Positive kernels for the spin-½ chain with Heisenberg couplings (3/4)^(r − 1) and short-range Ising bonds

Each site n ∈ ℤ has a spin Sₙ of length ½ (ħ = 1), and

H = Σₙ Σᵣ J(r) Sₙ·Sₙ₊ᵣ + Σₙ [SᶻₙSᶻₙ₊₁],

with J(r) = (3/4)^(r − 1) for every r ≥ 1. Bound the ground-state energy per site, e, with no cut-off on the range.

Bounds are rounded outwards (lower ones down, upper ones up), and each term of a lower bound, such as the self-energy, is rounded down. Gaps and percentages come from the printed numbers.

For a block of ℓ adjacent spins with total spin T, let Q(ℓ) = T² ≥ 0. Summed over positions, it holds each pair at distance r < ℓ with weight 2(ℓ − r), and each Sₙ² with weight ℓ. Since J = 1, 3/4, 9/16, 27/64, 81/256, 243/1024, … is convex, the numbers a(ℓ) = [J(ℓ − 1) − 2J(ℓ) + J(ℓ + 1)]/2 are positive: a(4) = 9/512, a(5) = 27/2048, a(6) = 81/8192, a(7) ≈ 0.00742, …. Per site, the sum of a(ℓ)Q(ℓ) over ℓ ≥ 4 is ½G(0) Sₙ² + Σᵣ G(r) Sₙ·Sₙ₊ᵣ, where G equals J for r ≥ 3 and continues inwards along a straight line, G(2) = 45/64, G(1) = 27/32 and G(0) = 63/64. G is called a positive kernel because this operator is nonnegative. Odd blocks have half-integer spin and Q ≥ 3/4, so it is even at least (3/4)[a(5) + a(7) + …] ≥ 0.0226.

Taking that operator out of H leaves J − G = 5/32 at r = 1 and 3/64 at r = 2, the short-range terms, and the self-energy −(63/128) Sₙ² = −189/512. Apart from that constant, this is the sum of the translates of

K = (5/64) (S₁·S₂ + S₂·S₃) + (3/64) S₁·S₃ + (1/2) (Sᶻ₁Sᶻ₂ + Sᶻ₂Sᶻ₃),

and so at least K's lowest level per site. The sectors of K begin at −0.28754 for total Sᶻ = ±½ (3 states) and 77/256 ≈ 0.301 for ±3/2 (1). So e ≥ −0.2876 − 0.3692 + 0.0226 = −0.6342.

A matrix-product state of bond dimension 24, with blocks of over 49 spins bounded piecewise by Cauchy–Schwarz, gives e ≤ −0.533. It has ⟨Q(4)⟩ = 0.87, ⟨Q(5)⟩ = 1.06, ⟨Q(6)⟩ = 1.03, ⟨Q(7)⟩ = 1.19 and ⟨Q(12)⟩ = 1.44. Its Σ a(ℓ)[⟨Q(ℓ)⟩ − min Q(ℓ)] over 4 ≤ ℓ ≤ 49 is 0.057, which is 56% of the gap from −0.533 down to −0.6342.

Using only blocks with ℓ ≥ 6 gives G(0), …, G(4) ≈ 0.7119, 0.6328, 0.5537, 0.4746, 0.3955, so J − G ≈ 0.3672, 0.1963, 0.0879, 0.0264. Sharing each remaining term unevenly among its copies on five spins gives

K = 0.05 S₁·S₂ + 0.1336 S₂·S₃ + 0.1336 S₃·S₄ + 0.05 S₄·S₅ − 0.05 S₁·S₃ + 0.2963 S₂·S₄ − 0.05 S₃·S₅ + 0.04395 S₁·S₄ + 0.04395 S₂·S₅ + 0.0264 S₁·S₅ + 0.05 Sᶻ₁Sᶻ₂ + 0.45 Sᶻ₂Sᶻ₃ + 0.45 Sᶻ₃Sᶻ₄ + 0.05 Sᶻ₄Sᶻ₅.

The sectors of K begin at −0.34131 for total Sᶻ = ±½, −0.241 for ±3/2 and 0.41945 for ±5/2. So e ≥ −0.3414 − 0.2670 (self-energy) + 0.0127 (odd blocks) − 0.0001 (rounding of the couplings) = −0.5958.

Below, couplings that fit in a cluster are bounded by minimizing over density matrices with equal left and right marginals. The longer ones are each set to their least value, −0.75 J(r), or absorbed in a kernel that equals J at those distances. It is the straight line, or an optimized one that may hold any squares of weighted sums of 25 adjacent spins and reweight the odd blocks. A gap is the distance to −0.533 as a fraction of |e| ≈ 0.533.

spins | ΣJ beyond the cluster | bond by bond | gap | straight line | gap | optimized | gap | its time
3 | 2.3 | −2.25001 | 322% | −0.6341 | 19% | −0.616 | 16% | 0.2 s
4 | 1.7 | −2.038 | 282% | −0.620 | 16% | −0.612 | 15% | 0.1 s
5 | 1.3 | −1.523 | 186% | −0.5953 | 12% | −0.583 | 9.4% | 0.2 s
6 | 0.95 | −1.382 | 159% | −0.588 | 10% | −0.582 | 9.2% | 0.3 s
7 | 0.71 | −1.091 | 105% | −0.572 | 7.3% | −0.565 | 6.0% | 0.4 s
8 | 0.53 | −1.014 | 90% | −0.568 | 6.6% | −0.565 | 6.0% | 3 s

Altogether −0.565 ≤ e ≤ −0.533. The lower bound comes from the table's optimized entry for eight spins, by a separate certificate that is not printed. On eight spins the optimized kernel leaves a gap of 0.032, 15 times smaller than the 0.481 from bounding far bonds one by one. The kernels there, and the uncertified means of Sₙ·Sₙ₊ᵣ, are:

r | J | straight-line G | optimized G | mean with the optimized G | in the trial state
0 | – | 0.40 | 0.38 | – | –
1 | 1.0 | 0.37 | 0.35 | −0.428 | −0.426
2 | 0.75 | 0.33 | 0.33 | 0.213 | 0.188
3 | 0.56 | 0.30 | 0.30 | −0.212 | −0.165
4 | 0.42 | 0.27 | 0.27 | 0.183 | 0.125
5 | 0.32 | 0.23 | 0.24 | −0.212 | −0.114
6 | 0.24 | 0.20 | 0.21 | 0.213 | 0.100
7 | 0.18 | 0.17 | 0.17 | −0.428 | −0.094